Certified correlations of the spin-½ Ising–Heisenberg dimerized J₁–J₂ chain with a field along z

Each cell n ∈ ℤ has spins aₙ and bₙ of length ½ (ħ = 1), and

H = Σₙ [−aᶻₙbᶻₙ + 0.75 bₙ·aₙ₊₁ + 2 (aₙ·aₙ₊₁ + bₙ·bₙ₊₁) − 0.75 (aᶻₙ + bᶻₙ)].

Bound the mean of O = aᶻₙ, averaged over n, in every ground state, and then other correlations.

Bounds, including those on probabilities, are rounded outwards (lower ones down, upper ones up). Widths and probabilities come from the printed bounds.

The spectrum of O runs from −0.5 to 0.5. A matrix-product state of bond dimension χ = 48 has energy at most U = −1.9681 per cell. A ground state of H is a trial state for H + tΣₙO, so if that operator's energy is at least L(t), then t⟨O⟩ ≥ L(t) − U.

For t = 2, that operator is the sum of the translates of

K = −0.75 aᶻ₁bᶻ₁ − 0.25 aᶻ₂bᶻ₂ + 0.25 b₁·a₂ + 0.5 b₂·a₃ + a₁·a₂ + a₂·a₃ + 2 b₁·b₂ + 0.25 aᶻ₁ + 0.75 aᶻ₂ + 0.25 aᶻ₃ − 0.5 bᶻ₁ − 0.25 bᶻ₂.

The lowest sectors of K begin at −1.655 for total Sᶻ = −3/2, −2.630 for −½ and −2.6332 for ½. So ⟨O⟩ ≥ (−2.634 + 1.9681)/2 ≥ −0.333.

For t = −2, take

K = −1.2 aᶻ₁bᶻ₁ + 0.2 aᶻ₂bᶻ₂ − 0.1 b₁·a₂ + 0.85 b₂·a₃ + 0.6 a₁·a₂ + 1.4 a₂·a₃ + 2 b₁·b₂ − 0.2 aᶻ₁ − 1.55 aᶻ₂ − aᶻ₃ − 0.2 bᶻ₁ − 0.55 bᶻ₂.

The lowest sectors of K begin at −2.789 for total Sᶻ = −½, −2.8324 for ½ and −2.545 for 3/2. So ⟨O⟩ ≤ (−2.833 + 1.9681)/(−2) ≤ 0.433.

Averaged over translations, any state's density matrix on the consecutive sites a₁, b₁, a₂, b₂, a₃, b₃, a₄, b₄ (written a₁…b₄) has equal marginals on its first and last six spins. Minimizing the energy over all such matrices, at round values of t picked with hindsight from the optimization below, gives:

t | L(t) | ⟨O⟩
−5 | −3.395 | ≤ 0.286
−2 | −2.262 | ≤ 0.147
−1 | −2.124 | ≤ 0.156
1 | −2.124 | ≥ −0.156
2 | −2.131 | ≥ −0.082
5 | −2.645 | ≥ −0.136

With t optimized for each side, and shown rounded, the interval closes as follows. Each row rests on separate certificates, which are not printed. Widths are fractions of the operator's spectral range.

best cluster tried of each length, by L(0) | L(0) | best t (lower, upper) | ⟨O⟩ | width | time
a₁…b₂ | −3.069 | 4.88, −3.35 | −0.228 to 0.330 | 56% | 0.08 s
a₁…a₃ | −2.573 | 4.76, −3.34 | −0.226 to 0.328 | 55% | 0.1 s
a₁…b₃ | −2.155 | 2.46, −2.9 | −0.099 to 0.193 | 29% | 0.2 s
a₁…a₄ | −2.123 | 2.58, −1.69 | −0.073 to 0.154 | 23% | 0.3 s
a₁…b₄ | −2.123 | 2.72, −1.48 | −0.064 to 0.137 | 20% | 0.7 s

Without any U, a₁…b₄ allows −0.5 to 0.5; with U = −1.437 (χ = 1), −0.235 to 0.345; with U = −1.695 (χ = 2), −0.159 to 0.268.

The same method bounds other means. The last two columns, from the density matrix that gives L(0) and from the trial state, are uncertified.

operator | spectral range | proved on a₁…b₄ | width | at L(0) | trial state
aᶻₙbᶻₙ | 0.5 | −0.035 to 0.198 | 47% | 0.091 | 0.132
bₙ·aₙ₊₁ | 1 | −0.426 to 0.044 | 47% | −0.194 | −0.236
aₙ·aₙ₊₁ | 1 | −0.501 to −0.356 | 15% | −0.471 | −0.415
aᶻₙ | 1 | −0.064 to 0.137 | 20% | 0.000 | 0.000
aˣₙbˣₙ + aʸₙbʸₙ | 1 | −0.083 to 0.203 | 29% | 0.065 | 0.054
bᶻₙaᶻₙ₊₁ | 0.5 | −0.202 to 0.031 | 47% | −0.097 | −0.139
bˣₙaˣₙ₊₁ + bʸₙaʸₙ₊₁ | 1 | −0.277 to 0.103 | 38% | −0.097 | −0.097
aᶻₙaᶻₙ₊₁ | 0.5 | −0.235 to −0.078 | 31% | −0.173 | −0.181
aˣₙaˣₙ₊₁ + aʸₙaʸₙ₊₁ | 1 | −0.354 to −0.138 | 22% | −0.298 | −0.234

These averages over n have consequences. The spins aₙ and aₙ₊₁ are entangled for at least some n, as −0.356 < −0.25, the limit for separable states, and form a singlet with mean probability 60.6 to 75.1%. The signs of ⟨aᶻₙbᶻₙ⟩, ⟨bₙ·aₙ₊₁⟩, ⟨aᶻₙ⟩, ⟨aˣₙbˣₙ + aʸₙbʸₙ⟩, ⟨bᶻₙaᶻₙ₊₁⟩ and ⟨bˣₙaˣₙ₊₁ + bʸₙaʸₙ₊₁⟩ stay open.